Extended Bose–Hubbard model on the two-leg ladder at fixed chemical potential: moment bootstrap

Each site of the infinite two-leg ladder holds any number of bosons, n = b†b. A site has 2 leg bonds and 1 rung bond.
H = −Σ_leg (b_i†b_j + h.c.) − 2 Σ_rung (b_i†b_j + h.c.) + (3/2) Σ_leg n_i n_j + 3 Σ_rung n_i n_j + 3 Σ n_i(n_i − 1) − 5 Σ n_i.
Bound e, the lowest energy per site over all particle numbers.

Bounds and proved ranges are rounded outwards (lower ends down, upper ends up). Gaps come from the rounded bounds.

For a first lower bound, dropping (b_i − b_j)†(b_i − b_j) ≥ 0 and n_i n_j ≥ 0 from every bond leaves 3n(n − 1) − 9n on each site. For n = 0, 1, 2, … this convex function starts 0, −9, −12, −9, 0, so e ≥ −12.

Trial states give the upper bounds −4.056 from a mean-field product with ⟨n⟩ = 0.87 and |⟨b⟩| = 0.87; −4.459 from a product of clusters of 4 sites; −4.447, −4.571, −4.594 and −4.597 from matrix-product states of bond dimension 2, 4, 8 and 12.

The bootstrap works with the moments of a large periodic lattice's ground state, which stays a ground state when averaged over the space group, complex conjugation and the global phase. Let 1 be a neighbour of site 0 across a leg bond and 2 be a neighbour across a rung bond, and average over the choices. Then
e = −5⟨n⟩ + 3⟨b†²b²⟩ − 2⟨b₀†b₁⟩ − 2⟨b₀†b₂⟩ + (3/2)⟨n₀n₁⟩ + (3/2)⟨n₀n₂⟩.
Minimizing this under constraints that the ground state obeys gives a lower bound. For any operators O, the matrix ⟨O†O′⟩ is positive (positivity), and ⟨[H, O]⟩ = 0 (stationarity). As no O can lower the energy, the matrix G(O, O′) = ½⟨O†[H, O′] + O′†[H, O]⟩ is positive too (stability). For example,
G(b, b) = 5⟨n⟩ − 6⟨b†²b²⟩ + 2⟨b₀†b₁⟩ + 2⟨b₀†b₂⟩ − 3⟨n₀n₁⟩ − 3⟨n₀n₂⟩
G(b†, b†) = −5 + 13⟨n⟩ + 6⟨b†²b²⟩ − 2⟨b₀†b₁⟩ − 2⟨b₀†b₂⟩ + 3⟨n₀n₁⟩ + 3⟨n₀n₂⟩
G(n, n) = 2⟨b₀†b₁⟩ + 2⟨b₀†b₂⟩
G(b², b²) = 4⟨b†²b²⟩ − 12⟨b†³b³⟩ + 4⟨b₀†²b₀b₁⟩ + 4⟨b₀†²b₀b₂⟩ − 6⟨b₀†²b₁†b₀²b₁⟩ − 6⟨b₀†²b₂†b₀²b₂⟩
G(b†b², b†b²) = −⟨b†²b²⟩ − 13⟨b†³b³⟩ − 6⟨b†⁴b⁴⟩ + 4⟨b₀†²b₀b₁⟩ + 4⟨b₀†²b₀b₂⟩ − 3⟨b₀†²b₁†b₀²b₁⟩ − 3⟨b₀†²b₂†b₀²b₂⟩ + 2⟨b₀†³b₀²b₁⟩ + 2⟨b₀†³b₀²b₂⟩ − 3⟨b₀†³b₁†b₀³b₁⟩ − 3⟨b₀†³b₂†b₀³b₂⟩
G(b†², b†²) = −8 + 80⟨n⟩ + 68⟨b†²b²⟩ + 12⟨b†³b³⟩ − 8⟨b₀†b₁⟩ − 8⟨b₀†b₂⟩ + 24⟨n₀n₁⟩ + 24⟨n₀n₂⟩ − 4⟨b₀†²b₀b₁⟩ − 4⟨b₀†²b₀b₂⟩ + 6⟨b₀†²b₁†b₀²b₁⟩ + 6⟨b₀†²b₂†b₀²b₂⟩
G(b, b†b²) = −⟨b†²b²⟩ − 6⟨b†³b³⟩ + 2⟨b₀†²b₀b₁⟩ + 2⟨b₀†²b₀b₂⟩ − 3⟨b₀†²b₁†b₀²b₁⟩ − 3⟨b₀†²b₂†b₀²b₂⟩

The first rung is positivity for the operators 1, b₀², b₀³, and b, b† and n on site 0 and its 3 neighbours. Later rungs add stationarity and stability, which grow with the moments in use, and these groups of operators with their adjoints (not counting any that the first rung has):
hops (6 operators): b_i†b_j, n_j on bonds at site 0
far (48 operators): b within seven steps
two-step (14 operators): b_i†b_k for two-step paths that contain site 0
cubics (32 operators): b_i, n_i b_i, n_i b_j, b_i†b_j² on the hops' bonds
pairs (13 operators): b_i², b_i b_j there
quartics (19 operators): b_i†²b_i², b_i†²b_i b_j, n_i n_j there
integers: ⟨O†(n₀ − m)(n₀ − m − 1)O′⟩ is positive, for m = 0…3 and O of degree 2 or less
Each dual certificate is checked in interval arithmetic. Its residual is controlled by a priori bounds ⟨b†ᵏbᵏ⟩ ≤ 2.5, 3.8, 4.5, 4.9, … for k = 1, 2, …, which follow from G(bᵏ, bᵏ) ≥ 0.

Each row keeps the earlier constraints. Where there was a choice, the first column shows the gap that each candidate would leave, and the best was taken. Gaps to −4.597 are relative to the size of the best trial state's hopping energy, which is 3.26.
gap if added | added | moments | largest matrix | e ≥ | gap | seconds (other candidates excluded)
– | first rung | 11 | 5 | −6.001 | 43% | 0.02
– | stationarity and stability | 25 | 5 | −6.001 | 43% | 0.02
hops 13%, far 43%, two-step 43%, cubics 24%, pairs 43%, quartics 43%, integers 43% | hops | 87 | 11 | −5.014 | 13% | 0.05
far 13%, two-step 9.4%, cubics 10%, pairs 11%, quartics 9.6%, integers 13% | two-step | 103 | 25 | −4.903 | 9.4% | 0.05
far 9.1%, cubics 7.8%, pairs 6.8%, quartics 6.5%, integers 9.4% | quartics | 236 | 44 | −4.808 | 6.5% | 0.1
far 6.2%, cubics 5.4%, pairs 5.9%, integers 6.2% | cubics | 505 | 44 | −4.773 | 5.4% | 0.4
far 3.8%, pairs 5.3%, integers 5.3% | far | 1394 | 44 | −4.721 | 3.8% | 5
pairs 3.8%, integers 3.7% | integers | 1401 | 44 | −4.719 | 3.7% | 6
– | pairs | 1401 | 44 | −4.717 | 3.7% | 6
The last rung has 127 stationarity equations. Its gap is 6.8% without hops, 6.6% without stability, 5.5% without cubics, 5.4% without quartics, 5.3% without far, 5.1% without two-step, 4.0% without stationarity, 3.8% without integers and still 3.7% without pairs.

Some optimal moments of the first and last rungs follow. They are uncertified, and quantities at an optimum use their unrounded values. Extremizing a moment on the last rung, with the energy held below the best trial state's, proves a range for it. A dash marks a first-rung moment that isn't in e, or a range that wasn't calculated.
moment | first rung | last rung | proved range
⟨n⟩ | 1.00 | 0.92 | 0.81 to 1.03
⟨b†²b²⟩ | 38.62 | 0.41 | 0.26 to 0.59
⟨b₀†b₁⟩ | 1.00 | 0.77 | 0.58 to 0.88
⟨b₀†b₂⟩ | 1.000 | 0.871 | –
⟨n₀n₁⟩ | −37.623 | 0.693 | –
⟨b†³b³⟩ | – | 0.072 | –
At the last optimum, G(b, b†b²)² ≤ G(b, b) G(b†b², b†b²) reads 0.0596² ≤ 1.56 × 1.51. The bounds leave open whether the density is exactly 1. In all, −4.717 ≤ e ≤ −4.597. Fitted to the last rung's moments, the operator A ≈ b₀ − 0.14n₀b₀ − 0.34 Σ_leg b_j − 0.93 Σ_rung b_j + 0.07n₀ Σ_leg b_j + 0.44n₀ Σ_rung b_j + 0.17 Σ_leg n_j b_j + 0.12 Σ_rung n_j b_j has ⟨A†A⟩ = 0.016 before rounding, against 0.92 for its first term alone, so its square is a nearly tight constraint.

With stationarity, stability, hops, two-step and quartics added, at other chemical potentials:
coefficient of Σ n | e ≥ | trial state's e | ⟨n⟩
−2 | −2.43 | −2.25 | 0.48 to 0.80
−7/2 | −3.53 | −3.32 | 0.60 to 0.93
−13/2 | −6.29 | −6.06 | 0.86 to 1.19
−8 | −7.97 | −7.72 | 0.99 to 1.31